Rydberg blockade on a 26-site patch of the triangular lattice, at detuning Δ = 2

26 atoms sit on a triangular grid of spacing 1 (dots are empty):
 .   .   1   2   3   4   .   .
   .   5   6   7   8   9   .
10  11  12  13  14  15  16  17
   .  18  19  20  21  22   .
 .   .  23  24  25  26   .   .
A radius of 1.9 blockades 102 pairs. No such pair may be doubly excited. In units of half the Rabi frequency, H = −Σ σˣᵢ − Δk on the allowed configurations, where k counts excited atoms and Δ = 2. Bound the lowest energy E₀.

Bounds, including those on Hψ/ψ, ⟨k⟩ and the cliques' levels, are rounded outwards (lower ones down, upper ones up). Widths come from the printed bounds.

Keeping the blockade only inside the cliques {1,2,5,6}, {3,4}, {7,8,14,15}, {9,16,17,22}, {10,11}, {12,23}, {13,18,19,24}, {20,21,25,26} enlarges the space, which can only lower the energy. Each clique is then a superatom whose drive grows as √size, with lowest level −(2 + √(4 + 4×4))/2 > −3.237 and −(2 + √(4 + 4×2))/2 > −2.733, so E₀ ≥ −5×3.237 − 3×2.733 = −24.384.

Off-diagonal elements are ≤ 0, so E₀ ≥ min Hψ/ψ for any ψ > 0 (Barta). The N(k) configurations with k excitations leave at most F(k) atoms free to be excited. Take ψ = 0.94ᵏ. Then Hψ/ψ (last column) is lowest for an excited set that leaves the most free:
k | N | such a set | its free atoms | F | −k/0.94 − 2k − 0.94F ≥
0 | 1 | {} | {1…26} | 26 | −24.44
1 | 26 | {10} | {1,2,3,4,6,7,8,9,12…17,19…26} | 22 | −23.75
2 | 223 | {10,17} | {1,2,3,4,6,7,8,12,13,14,15,19,20,21,23,24,25,26} | 18 | −23.05
3 | 796 | {1,10,17} | {3,4,8,13,14,15,19,20,21,23,24,25,26} | 13 | −21.42
4 | 1254 | {1,3,10,17} | {13,15,19,20,21,23,24,25,26} | 9 | −20.72
5 | 888 | {1,3,10,13,23} | {15,16,17,22,25,26} | 6 | −20.96
6 | 304 | {1,3,10,13,17,23} | {15,25,26} | 3 | −21.21
7 | 58 | {1,3,13,15,17,23,25} | {10,11} | 2 | −23.33
8 | 4 | {1,3,10,13,15,17,23,25} | {} | 0 | −24.52
So this ψ gives E₀ ≥ −24.52. From above, ψ = 3.3ᵏ weights the rows by N×10.89ᵏ, mostly k = 5 (5.4%), k = 6 (20.2%), k = 7 (42.0%) and k = 8 (31.6%). The unrounded weights give ⟨k⟩ ≥ 6.982, so E₀ ≤ −(2 + 2/3.3)⟨k⟩ ≤ −18.19.

Now let ψ be any function of k. Barta gives E₀ ≥ −21.65 if every ratio r(k) = ψ(k+1)/ψ(k) has F(k)r(k) ≤ 21.65 − 2k − k/r(k−1). Rounding each down:
  r(0) = 21.65/26 → 0.832
  r(1) = (21.65 − 2 − 1/0.832)/22 → 0.838
  r(2) = (21.65 − 4 − 2/0.838)/18 → 0.847
  r(3) = (21.65 − 6 − 3/0.847)/13 → 0.931
  r(4) = (21.65 − 8 − 4/0.931)/9 → 1.039
  r(5) = (21.65 − 10 − 5/1.039)/6 → 1.139
  r(6) = (21.65 − 12 − 6/1.139)/3 → 1.46
  r(7) = (21.65 − 14 − 7/1.46)/2 → 1.427
and finally 21.65 − 16 − 8/1.427 ≈ 0.044 ≥ 0. This is a tridiagonal eigenproblem with squared off-diagonals (k+1)F(k) = 26, 44, 54, 52, 45, 36, 21, 16. Rayleigh's upper bound replaces F(k) by its mean (k+1)N(k+1)/N(k), giving 26, 2²×223/26 ≈ 34.3, 3²×796/223 ≈ 32.1, 4²×1254/796 ≈ 25.2, 5²×888/1254 ≈ 17.7, 6²×304/888 ≈ 12.3, 7²×58/304 ≈ 9.35, 8²×4/58 ≈ 4.41.

Or each excited atom brings its own factor:
atoms | neighbours | factor | true occupation ≈
10, 17 | 10: {5,11,18} | 1.18 | 0.62
1, 4, 23, 26 | 1: {2,5,6,7,12} | 1.18 | 0.43
11, 16 | 11: {5,6,10,12,18,19} | 1.18 | 0.20
2, 3, 24, 25 | 2: {1,3,5,6,7,8,13} | 1.18 | 0.42
5, 9, 18, 22 | 5: {1,2,6,10,11,12,13,18} | 0.39 | 0.0002
6, 8, 19, 21 | 6: {1,2,3,5,7,11,12,13,14,19} | 0.39 | 0.0002
12, 15 | 12: {1,5,6,7,11,13,18,19,20,23} | 1.18 | 0.41
7, 20 | 7: {1,2,3,4,6,8,12,13,14,15,20} | 0.39 | <0.0001
13, 14 | 13: {2,5,6,7,8,12,14,18,19,20,21,24} | 1.18 | 0.42
Of the 3554 configurations, none is worse than the first of these three:
  {5,7,9,19,21} excited, none free: −10 − 5/0.39 ≥ −22.821
  none excited, all free: −16×1.18 − 10×0.39 ≥ −22.780
  {1,3,11,13,15,17,23,25} excited, none free: −16 − 8/1.18 ≥ −22.780
So E₀ ≥ −22.821, against −24.52 with one factor.

Barta's and Rayleigh's bounds, each optimized separately, with parameters counted after symmetry and widths relative to the 3.6698 that driving provably gains below −16:
  ψ(k), from the two tridiagonal eigenvalues (8 parameters): [−21.6423, −18.2327], 93%
  a factor per excited atom (9 parameters): [−22.7828, −19.1072], 100%
  × a function of k (16 parameters, 0.1 s): [−21.0957, −19.1155], 54%
  × a factor per free atom (24 parameters, 0.4 s): [−20.0368, −19.5744], 13%
  × pair factors at distance 2 in the blockade graph (64 parameters, 2 s): [−19.8038, −19.6417], 4.4%
  eigenvector (all 3554 configurations): [−19.6699, −19.6698]

Eigenvectors also give E₀ ≥ −18.0285 at Δ = 1.75 and −21.3677 at 2.25. By concavity in Δ, the ground state's ⟨k⟩ lies between 4(19.6698 − 18.0285) = 6.5652 and 4(21.3677 − 19.6698) = 6.7916.